Making a bootstrap see the offset charge of a loop of three Josephson junctions

Superconducting islands 1 and 2 and the ground, 0, are joined by the junctions 1–0 (area 0.75), 1–2 (flux phase π) and 2–0 (area 0.5). A junction of the default area, 1, has capacitance C and Josephson energy 0.25, in units of e²/2C. A further capacitance C joins each of 1–0 and 2–0. H = 4(n − g)ᵀc⁻¹(n − g) + V, where c is the capacitance matrix in units of C, nⱼ = −i ∂/∂φⱼ counts Cooper pairs, with no cut-off, the offset charges are g = (0.3, 0.5), and
  V = −0.1875 cos φ₁ − 0.125 cos φ₂ + 0.25 cos(φ₁ − φ₂).
Bound the ground energy E₀.

Bounds, including those on the charging energy, ε and the shift, are rounded outwards (lower ones down, upper ones up). Gaps and percentages come from the printed numbers.

Here c = [2.75, −1; −1, 2.5], so the charging energy at g = 0 is (80n₁² + 64n₁n₂ + 88n₂²)/47. With the offsets it is (400n₁² + 320n₁n₂ + 440n₂² − 400n₁ − 536n₂ + 194)/235. With uⱼ = exp(iφⱼ), n − g has the same commutators as n, so squares alone can't prove more than the ground energy at g = 0. But charges are integers, which makes each of these products P nonnegative:
  n₁(n₁ − 1), n₂(n₂ − 1), (n₁ + n₂)(n₁ + n₂ − 1), (n₁ − n₂)(n₁ − n₂ + 1)

Subtracting
  0.3n₁(n₁ − 1) + 1.3n₂(n₂ − 1) + 0.1(n₁ + n₂)(n₁ + n₂ − 1)
leaves the charging energy (306n₁² + 273n₁n₂ + 111n₂² − 306n₁ − 207n₂ + 194)/235, which is at least 0.3944 for all real n. Its offset can only raise the energy, so E₀ ≥ 0.3944 + min ε, where ε is the local energy of any exp F under (306n₁² + 273n₁n₂ + 111n₂²)/235 + V. Take
  F = 0.12 cos φ₁ + 0.14 cos φ₂ − 0.3 cos(φ₁ − φ₂)
  ∂₁F = −0.12 sin φ₁ + 0.3 sin(φ₁ − φ₂)
  ∂₂F = −0.14 sin φ₂ − 0.3 sin(φ₁ − φ₂)
  ε = (−97710 − 84135 cos φ₁ − 77330 cos φ₂ + 22032 cos 2φ₁ + 22932 cos(φ₁ + φ₂) + 132568 cos(φ₁ − φ₂) + 10878 cos 2φ₂ − 61020 cos(2φ₁ − φ₂) + 10710 cos(φ₁ − 2φ₂) + 64800 cos(2φ₁ − 2φ₂))/2350000
A sum of squares proves ε ≥ −0.108, so E₀ ≥ 0.2864. On the charge states (−1, 1), (0, 0), (0, 1), (1, 0), (1, 1),
  H = [578/235, 0.125, −0.09375, 0, 0; 0.125, 194/235, −0.0625, −0.09375, 0; −0.09375, −0.0625, 98/235, 0.125, −0.09375; 0, −0.09375, 0.125, 194/235, −0.0625; 0, 0, −0.09375, −0.0625, 418/235],
and the vector (0.04, 0.07, 1, −0.25, 0.06) gives E₀ ≤ 0.3719.

Level L imposes ⟨O†O⟩ ≥ 0 on products of up to L of V's exponentials, or up to L − 1 and one charge, and ⟨O†PO⟩ ≥ 0 on products of up to L − 1. The duals are checked exactly. The gap is the distance to the best upper bound, relative to the shift E₀(g) − E₀(0) ≈ 0.393.

L | free moments | lower bound without P | with P | gap | seconds
1 | 20 | −0.048 | 0.306 | 0.16 | 0.02
2 | 98 | −0.02629 | 0.36672 | 7.3×10⁻⁴ | 0.3
3 | 248 | −0.02622386 | 0.36700453 | 1.2×10⁻⁶ | 7

A trial state with all |nⱼ| ≤ 15 gives E₀ ≤ 0.36700501. At g = 0, the last bound without P and a similar trial state put E₀(0) in [−0.02622386, −0.02622374], so the shift lies in [0.39322827, 0.39322887].

kept at level 2 (selected cases) | lower bound | part of the full gain
no P | −0.0263 | 0%
only ⟨P⟩ ≥ 0 | 0.3386 | 92.8%
only single islands' P | 0.3605 | 98.4%
only P = n₁(n₁ − 1) | 0.0994 | 32.0%
only P = n₂(n₂ − 1) | 0.3311 | 90.9%
only P = (n₁ + n₂)(n₁ + n₂ − 1) | 0.0219 | 12.3%
everything | 0.3667 | 100%

The last optimum without P has ⟨n⟩ = g, and its least ⟨P⟩ is ⟨n₂(n₂ − 1)⟩ = −0.24, which no integer charge allows.

As the first offset varies:

g₁ | E₀, from level 2 and a trial state
0 | [0.39571, 0.39584]
0.1 | [0.37268, 0.37291]
0.2 | [0.35678, 0.35708]
0.4 | [0.39715, 0.39732]